Levels of a harmonic trap with a soft Coulomb centre, bounded by its classical partition function

In the continuum in three dimensions, H = −½∇² + V(r) (ħ = 1, unit mass), with V(r) = r²/2 − 20/√(1 + r²). Bound the lowest level E for ℓ = 0, 1, 2, 3, 5, 6 and 7, from integrals of the Boltzmann factor e^(−tV). Errors, in brackets, are relative to the kinetic energy.

Bounds are rounded outwards (lower ones down, upper ones up). Errors come from the printed numbers, unless stated otherwise.

Dividing out r^ℓ makes each of these levels a ground state in D = 3 + 2ℓ dimensions. There the classical partition function is Z = cJ/(0.5t)^(D/2), with J = ∫r^(D−1) e^(−tV) dr and c = 2^(1−D)/Γ(D/2). Golden–Thompson gives e^(−tE) ≤ Z for every t (Symanzik's bound). One can instead bound the kinetic energy by the density's entropy (log-Sobolev), and then use Gibbs' variational principle. That raises the bound to E ≥ (D ln(e/2) − ln Z)/t, which is exact for an oscillator. For comparison, Hardy's inequality gives E ≥ min[V + 0.125(D − 2)²/r²]. From above, ψ = e^(−tV/2) has the energy ⟨V⟩ + 0.125t²⟨V′²⟩, where V′ = r + 20r/(1 + r²)^(3/2). Integrals are enclosed in interval arithmetic, and errors are measured from the middle of a validated node count's interval.

For ℓ = 0, D = 3, c = 1/(2√π) and −14.2366 < E < −14.2365, with a kinetic energy near 2.42.
- Hardy's inequality gives the minimum of V + 0.125/r², at r ≈ 0.34, so E ≥ −17.8 (147%).
- Symanzik, at t = 0.79: J ≈ 200200 and ln Z ≈ 12.335, so E ≥ −15.62 (57%).
- Log-Sobolev, at t = 0.64: J ≈ 15417, so tE is at least about 0.9206 − 10.0869, and E ≥ −14.323 (3.6%). Numerically, Gibbs' step causes 81% of the unrounded error.
- The trial state, at t = 0.65: ⟨V⟩ ≈ −16.693 and ⟨V′²⟩ ≈ 51.887, so E ≤ −13.95 (12%).

The log-Sobolev bound in the other sectors:
ℓ | c | t | J | ln Z | lower
1 | 1/(12√π) | 0.75 | 38110 | 9.943 | −11.22 (4.8%)
2 | 1/(120√π) | 0.86 | 145600 | 9.483 | −8.53 (5.1%)
3 | 1/(1680√π) | 0.97 | 732400 | 8.761 | −6.19 (5.1%)
5 | 1/(665280√π) | 1.2 | 3.395×10⁷ | 6.680 | −2.25 (3.9%)
6 | 1/(17297280√π) | 1.3 | 2.430×10⁸ | 5.301 | −0.54 (3.0%)
7 | 1/(518918400√π) | 1.35 | 1.452×10⁹ | 3.797 | 1.05 (2.2%)

The other two lower bounds, the trial state's upper bound, and the true level with its uncertified kinetic energy:
ℓ | Hardy | Symanzik | trial state | E between | ⟨T⟩
1 | −13.90 (82%) | −13.10 (59%) | −10.50 (16%) | −11.053 and −11.052 | 3.48
2 | −10.61 (54%) | −10.86 (60%) | −7.54 (18%) | −8.316 and −8.315 | 4.22
3 | −7.84 (40%) | −8.86 (61%) | −5.07 (19%) | −5.950 and −5.949 | 4.74
5 | −3.47 (26%) | −5.43 (62%) | −1.25 (14%) | −2.036 and −2.035 | 5.51
6 | −1.67 (22%) | −3.94 (61%) | 0.31 (11%) | −0.363 and −0.362 | 5.86
7 | −0.05 (20%) | −2.55 (60%) | 1.74 (8.9%) | 1.184 and 1.185 | 6.21

Hardy beats Symanzik for ℓ = 2, 3, 5, 6 and 7, but never beats log-Sobolev here.